BHe⁶⁺ at a bond length of 0.4: a two-sided bound from Temple's inequality, and the terms that raise the lower bound

An electron moves around two fixed nuclei on the z axis: A, of charge 5, at z = −0.2, and B, of charge 2, at z = 0.2. The boron nucleus is A, not B. The electron's distances are a from A and b from B. E is the ground-state energy. In atomic units, without the constant Coulomb energy between A and B,
  H = −∇²/2 + V, with V = −5/a − 2/b.
The task is to bound E from both sides, without a basis set. Proved bounds are rounded outwards at each step, starting from unrounded values. The window and the final percentages come from the printed energies, and a number after “at most” is rounded up.

Use the prolate spheroidal coordinates λ = 5(a + b)/2 and μ = 5(a − b)/2, and let p = λ² − μ², so that λ ≥ 1, −1 ≤ μ ≤ 1 and V = 15μ/p − 35λ/p. The lowest state is unique and has no nodes, so it is a function of λ and μ. With Δ = ∇²,
  |∇λ|² = 25(λ² − 1)/p, |∇μ|² = 25(1 − μ²)/p, ∇λ·∇μ = 0, Δλ = 50λ/p, Δμ = −50μ/p.

Let E₁ be the next level among states of this form, or the start of their continuum if there is none. On these states (H − E)(H − E₁) ≥ 0, as no level lies between. For a trial state with mean ⟨H⟩ < E₁ and variance σ² = ⟨H²⟩ − ⟨H⟩², that gives
  ⟨H⟩ − σ²/(E₁ − ⟨H⟩) ≤ E ≤ ⟨H⟩ (Temple's inequality).
E₁ may be replaced by a proved lower bound that is still above ⟨H⟩, but not by a variational estimate, which is too high. So first bound E₁ from below.

Give the nuclei shares κ₁ and κ₂ of the kinetic energy, with κ₁ + κ₂ = 1. The two parts are hydrogen-like, with levels −25/(2κ₁n²) and −2/(κ₂n²) for n ≥ 1. At the best split, these add up to −(5/n₁ + 2/n₂)²/2. By Weyl's inequality, n₁ = n₂ = 1 bounds the lowest level, and n₁ = 2, n₂ = 1 the second. This proves E₁ ≥ −10.125.

That argument ignores how much the two nuclei's lowest orbitals overlap. The Birman–Schwinger principle uses it. Let T = (k² − ∇²)/2. The eigenvalues of T⁻¹(1/a) are 1/(kn) for n ≥ 1, and the largest belongs to the Sturmian exp(−ka). So in the inner product ⟨f|T|g⟩,
  kT⁻¹(5/a + 2/b) ≤ 7/2 + (5Π₁ + 2Π₂)/2,
where Π₁ and Π₂ project on the two nuclei's Sturmians. Their overlap is O = (1 + w) exp(−w), with w = 0.4k, so the second largest eigenvalue of 5Π₁ + 2Π₂ is Λ = 3.5 − √(2.25 + 10O²). At most one level lies below −k²/2 if 7/2 + Λ/2 ≤ k. Iterate, working from unrounded values and rounding k up:
  k | O | Λ | 7/2 + Λ/2
  4.5 | 0.4628 | 1.4042 | 4.2021
  4.21 | 0.4982 | 1.3246 | 4.1623
  4.17 | 0.5032 | 1.3131 | 4.1565
  4.16 | 0.5045 | 1.3102 | 4.1551
The condition holds at k = 4.16, which proves E₁ ≥ −8.7.

The better of these is E₁ ≥ −8.7. Now take ψ = P exp(−S). For any function g,
  H(g exp(−S)) = (Wg + ∇S·∇g − Δg/2) exp(−S), with W = V + ΔS/2 − |∇S|²/2.
The variance is the mean square of Hψ/ψ − ⟨H⟩, the deviation of the local energy. Each round shows how much of it lies in a few regions, but chooses its term by scanning a fixed list of 17 terms for P and 3 for S. A constant in a denominator is tried at two values, and the better is used. Terms are ranked by the lower bound that they give. The best term, one of the next four, the one with the lowest ⟨H⟩ and a few drawn at random are shortlisted and optimized more thoroughly, and the best of them is kept. A large variational calculation, which is no part of the proof, is done first to set the regions and the constants, to measure gains and to judge when to stop.
The tables below are only computed. Those of the shortlists use unrounded values, and leave out near-ties with the best. For each state that is kept, P is optimized again after S is rounded, and ⟨H⟩ and σ² are enclosed by quadrature with rigorous error bounds.

Start with S = 1.1λ + 0.88μ and P = 1. The local energy is
  W = −15.125(λ² − 1)/p − 9.68(1 − μ²)/p − 7.5λ/p − 7μ/p,
so its mean and variance follow from those of its terms, which are shown rounded:
  term | mean | covariances with the terms so far
  (λ² − 1)/p | 0.7025 | 0.06171
  (1 − μ²)/p | 0.2975 | −0.06171, 0.06171
  λ/p | 0.7727 | −0.0556, 0.0556, 0.2854
  μ/p | −0.2618 | 0.0141, −0.0141, −0.2357, 0.2828
Then ⟨H⟩ ≈ −17.4678 and σ² ≤ 3.53. Temple's correction is at most 3.53/8.76 ≤ 0.403, which proves −17.871 ≤ E ≤ −17.467.

Round 1. Of five regions, which may overlap, those with the most variance are:
  region | probability | share of σ² | mean deviation there
  a < 0.1 | 9% | 4% | 0.3
  b < 0.2 | 4% | 83% | −5.3
  μ > 0.4 | 6% | 85% | −4.3
With S = αλ + βμ, some shortlisted terms for P have these values of ∇S·∇g − Δg/2:
  g = μ²: (−25 + 50βμ + 75μ² − 50βμ³)/p
  g = λ²: (25 − 50αλ − 75λ² + 50αλ³)/p
With all the parameters optimized again for each shortlisted term:
  term | its coefficient | ⟨H⟩ | σ² | lower bound
  μ² in P | 0.15 | −17.55100 | 0.309 | −17.5859
  μ⁴ in S | −0.046 | −17.52944 | 2.01 | −17.757
  λ² in P | no gain (meaning under about 1% of what is left to gain)
Keep μ² in P. Rounded, S = 1.105λ + 0.65μ and P = 1 + 0.15μ².
Then ⟨H⟩ ≈ −17.55019 and σ² ≤ 0.319. Temple's correction is at most 0.319/8.85 ≤ 0.0361, which proves −17.5863 ≤ E ≤ −17.5501.

Round 2. Of five regions, which may overlap, those with the most variance are:
  region | probability | share of σ² | mean deviation there
  b < 0.2 | 6% | 44% | 0.7
  λ > 2.86 | 9% | 12% | 0.61
  μ > 0.4 | 9% | 35% | 0.4
With S = αλ + βμ, some shortlisted terms for P have these values of ∇S·∇g − Δg/2:
  g = λμ: (25αμ(λ² − 1) + 25βλ(1 − μ²))/p
  g = μ: (25β(1 − μ²) + 25μ)/p
  g = λ²μ²: (25(μ² − λ²) + 50α(λ³μ² − λμ²) + 50β(λ²μ − λ²μ³))/p
  g = 1/(3 + λ): (25α(1 − λ²)/(3 + λ)² + 25λ/(3 + λ)² + 25(1 − λ²)/(3 + λ)³)/p
With all the parameters optimized again for each shortlisted term:
  term | its coefficient | ⟨H⟩ | σ² | lower bound
  λ² in P | −0.010 | −17.55483 | 0.240 | −17.5819
  λμ in P | −0.041 | −17.54923 | 0.284 | −17.5813
  μ in P | −0.22 | −17.55442 | 0.102 | −17.5660
  λ²μ² in P | −0.0054 | −17.55039 | 0.303 | −17.5847
  μ² in S | 0.039 | −17.55165 | 0.294 | −17.5849
  1/(3 + λ) in P | −1.0 | −17.55451 | 0.229 | −17.5804
Keep μ in P, although λ² in P gives a lower ⟨H⟩. Rounded, S = 1.104λ + 0.48μ and P = 1 + 0.185μ² − 0.22μ.
Then ⟨H⟩ ≈ −17.55456 and σ² ≤ 0.102. Temple's correction is at most 0.102/8.85 ≤ 0.0116, which proves −17.5662 ≤ E ≤ −17.5545.

Round 3. Of five regions, which may overlap, those with the most variance are:
  region | probability | share of σ² | mean deviation there
  a < 0.1 | 8% | 17% | 0.03
  λ > 2.86 | 9% | 40% | 0.63
  μ < −0.93 | 8% | 14% | −0.08
With S = αλ + βμ, some shortlisted terms for P have these values of ∇S·∇g − Δg/2:
  g = 1/(1 + λ): (25α(1 − λ²)/(1 + λ)² + 25λ/(1 + λ)² + 25(1 − λ²)/(1 + λ)³)/p
  g = λμ⁴: (75λ(3μ⁴ − 2μ²) + 100βλ(μ³ − μ⁵) + 25αμ⁴(λ² − 1))/p
  g = 1/λ: (25/λ³ + 25α/λ² − 25α)/p
With all the parameters optimized again for each shortlisted term:
  term | its coefficient | ⟨H⟩ | σ² | lower bound
  1/(1 + λ) in P | −0.21 | −17.557958 | 0.0306 | −17.56141
  λμ⁴ in P | 0.0081 | −17.554522 | 0.0882 | −17.56448
  1/λ in P | −0.045 | −17.557945 | 0.0325 | −17.56161
Keep 1/(1 + λ) in P. Rounded, S = 1.14λ + 0.48μ and P = 1 + 0.168μ² − 0.19μ − 0.2/(1 + λ).
Then ⟨H⟩ ≈ −17.557960 and σ² ≤ 0.0309. Temple's correction is at most 0.0309/8.85 ≤ 0.00350, which proves −17.56147 ≤ E ≤ −17.55796.

Round 4. Of five regions, which may overlap, those with the most variance are:
  region | probability | share of σ² | mean deviation there
  b < 0.2 | 6% | 31% | 0.17
  μ < −0.93 | 8% | 18% | −0.21
  μ > 0.4 | 9% | 38% | 0.24
With S = αλ + βμ, some shortlisted terms for P have these values of ∇S·∇g − Δg/2:
  g = μ⁴: (50(5μ⁴ − 3μ²) + 100β(μ³ − μ⁵))/p
With all the parameters optimized again for each shortlisted term:
  term | its coefficient | ⟨H⟩ | σ² | lower bound
  μ⁴ in S | −0.0067 | −17.557867 | 0.0187 | −17.55997
  λμ⁴ in P | 0.0080 | −17.558178 | 0.0124 | −17.55957
  λ² in P | −0.0058 | −17.558630 | 0.0204 | −17.56093
  1/λ in P | no gain
  μ² in S | −0.050 | −17.557571 | 0.0223 | −17.56008
  μ⁴ in P | 0.0088 | −17.557931 | 0.0169 | −17.55984
Keep λμ⁴ in P, although λ² in P gives a lower ⟨H⟩. Rounded, S = 1.146λ + 0.46μ and P = 1 + 0.162μ² − 0.208μ − 0.22/(1 + λ) + 0.008λμ⁴.
Then ⟨H⟩ ≈ −17.558194 and σ² ≤ 0.0123. Temple's correction is at most 0.0123/8.85 ≤ 0.00139, which proves −17.55959 ≤ E ≤ −17.55819.

Round 5. Of five regions, which may overlap, those with the most variance are:
  region | probability | share of σ² | mean deviation there
  b < 0.2 | 6% | 23% | 0.11
  λ > 2.86 | 9% | 20% | 0.13
  μ > 0.4 | 9% | 37% | 0.18
With S = αλ + βμ, some shortlisted terms for P have these values of ∇S·∇g − Δg/2:
  g = μ/λ: (25μ/λ³ + 25αμ/λ² + 25β/λ + 25μ/λ − 25αμ − 25βμ²/λ)/p
  g = μ³: (75(2μ³ − μ) + 75β(μ² − μ⁴))/p
With all the parameters optimized again for each shortlisted term:
  term | its coefficient | ⟨H⟩ | σ² | lower bound
  λ²μ² in P | −0.00084 | −17.558178 | 0.0122 | −17.55955
  λμ in P | −0.013 | −17.558598 | 0.00524 | −17.55919
  μ⁴ in P | 0.0020 | −17.558148 | 0.0124 | −17.55955
  μ/λ in P | 0.012 | −17.558684 | 0.00424 | −17.55916
  μ³ in P | 0.020 | −17.558644 | 0.00580 | −17.55930
  1/λ in P | no gain
Keep μ/λ in P. Rounded, S = 1.147λ + 0.464μ and P = 1 + 0.161μ² − 0.222μ − 0.21/(1 + λ) + 0.008λμ⁴ + 0.012μ/λ.
Then ⟨H⟩ ≈ −17.5586793 and σ² ≤ 0.00434. Temple's correction is at most 0.00434/8.85 ≤ 4.91×10⁻⁴, which proves −17.559171 ≤ E ≤ −17.558679.
Only five rounds were planned, so stop here.

The window is 4.9×10⁻⁴ wide, at most 2.9×10⁻⁵ of the binding energy below the continuum at 0. The large variational calculation gives E ≈ −17.558844 and E₁ ≤ −6.9 (computed). So 66% of the window lies below E, and a better bound on E₁ could cut Temple's correction by at most 17%.